A random-field ferromagnet on the square bilayer, repeating every 18 sites

The infinite square bilayer consists of the integer points (x, y, z) with z = 0 or 1, with metric R² = x² + y² + z². Spins σ = ±1 have H = −Σ J σσ′ − Σ η σ, with bonds on the pairs at R² = 1. The couplings have periods (3,0,0) and (0,3,0). A cell's sites are a (0,0,0), b (1,0,0), c (2,0,0), d (0,1,0), e (1,1,0), f (2,1,0), g (0,2,0), h (1,2,0), i (2,2,0), j (0,0,1), k (1,0,1), l (2,0,1), m (0,1,1), n (1,1,1), o (2,1,1), p (0,2,1), q (1,2,1), r (2,2,1). Two letters name a bond, which may cross into the next cell. Unless listed, J = 1 and η = 0.

Sample 1: η = −1 on f; η = 3 on j, l, n; η = −4 on b; η = −5 on r; η = 5 on a, m.
Sample 2: η = 2 on m; η = −3 on o; η = −4 on n; η = 5 on j, p.
Sample 3: η = −2 on h; η = −3 on f, q; η = 3 on e; η = −4 on i; η = 4 on j, m; η = −5 on g, n, p.
Sample 4: η = −1 on p, q; η = −2 on b; η = 3 on m; η = 4 on r; η = −5 on f; η = 5 on o.

Bound each sample's ground-state energy per cell, E₀, over all configurations of the infinite lattice.

Per cell, E = −S + 2W, where S is the sum of the strengths |J| and |η|, and W is that sum over the broken (positive) terms. A path of bonds between opposite fields, written [a…b], must break a bond or an end's field. If such paths are weighted so that those through each term add to at most its strength, their total weight is at most W. Those tried here repeat no letter and have at most 6 terms.

Sample 1 has S = 74. Its shortest candidates have 3 terms ([ab], [lr]), and the best weights give W ≥ 2. Breaking ab, lr in every cell would pay for these, but gives [adf] no break. Allowing up to 4, 5 terms (24, 90 candidates) gives 9, 10.
The certificate puts weight 1 on [ab], [lr], [adf], [ben], [bcl], [bkl], [jpr], [nqr], [nor], [agir]. So E₀ ≥ −74 + 2·10 = −54.
Setting σ = +1 on the whole cell breaks b, f, r (a single letter is a field), so W = 10 and E₀ = −54. The shortest paths proved 20% of W.

Sample 2 has S = 64. Its shortest candidates have 3 terms ([mn], [mo]), and the best weights give W ≥ 2. Breaking mn, mo in every cell would pay for these, but gives [jkn] no break. Allowing up to 4, 5 terms (12, 42 candidates) gives 6, 7.
The certificate puts weight 1 on [mn], [jkn], [jlo], [nqp], [orp], [omp], [mden]. So E₀ ≥ −64 + 2·7 = −50.
Setting σ = +1 on the whole cell breaks n, o, so W = 7 and E₀ = −50. The shortest paths proved 29% of W.

Sample 3 has S = 83. Its shortest candidates have 3 terms ([ef], [eh], [en], [jp], [mn], [mp]), and the best weights give W ≥ 6. Breaking ef, eh, en, jp, mn, mp in every cell would pay for these, but gives [ebh] no break. Allowing up to 4, 5 terms (29, 126 candidates) gives 10, 11.
The certificate puts weight 1 on [eh], [ef], [en], [jp], [mp], [mn], [fdm], [gaj], [jkq], [mon], [fclj]. So E₀ ≥ −83 + 2·11 = −61.
Setting σ = +1 only on j, m breaks aj, dm, jk, jl, jp, mn, mo, mp, e, so W = 11 and E₀ = −61. The shortest paths proved 55% of W.

Sample 4 has S = 66. Its shortest candidates have 3 terms ([fo], [mp], [pr], [qr]), and the best weights give W ≥ 3. Breaking fo, qr, p in every cell would pay for these, but gives [fir] no break. Allowing up to 4, 5 terms (17, 72 candidates) gives 5, 9.
The certificate puts weight 1 on [fo], [pr], [qr], [fir], [fdm], [bajm], [bkno], [fclo], [fenm]. So E₀ ≥ −66 + 2·9 = −48.
Setting σ = +1 on the whole cell breaks b, f, p, q, so W = 9 and E₀ = −48. The shortest paths proved 33% of W.

All this took 0.2 s, with the cell's paths already listed.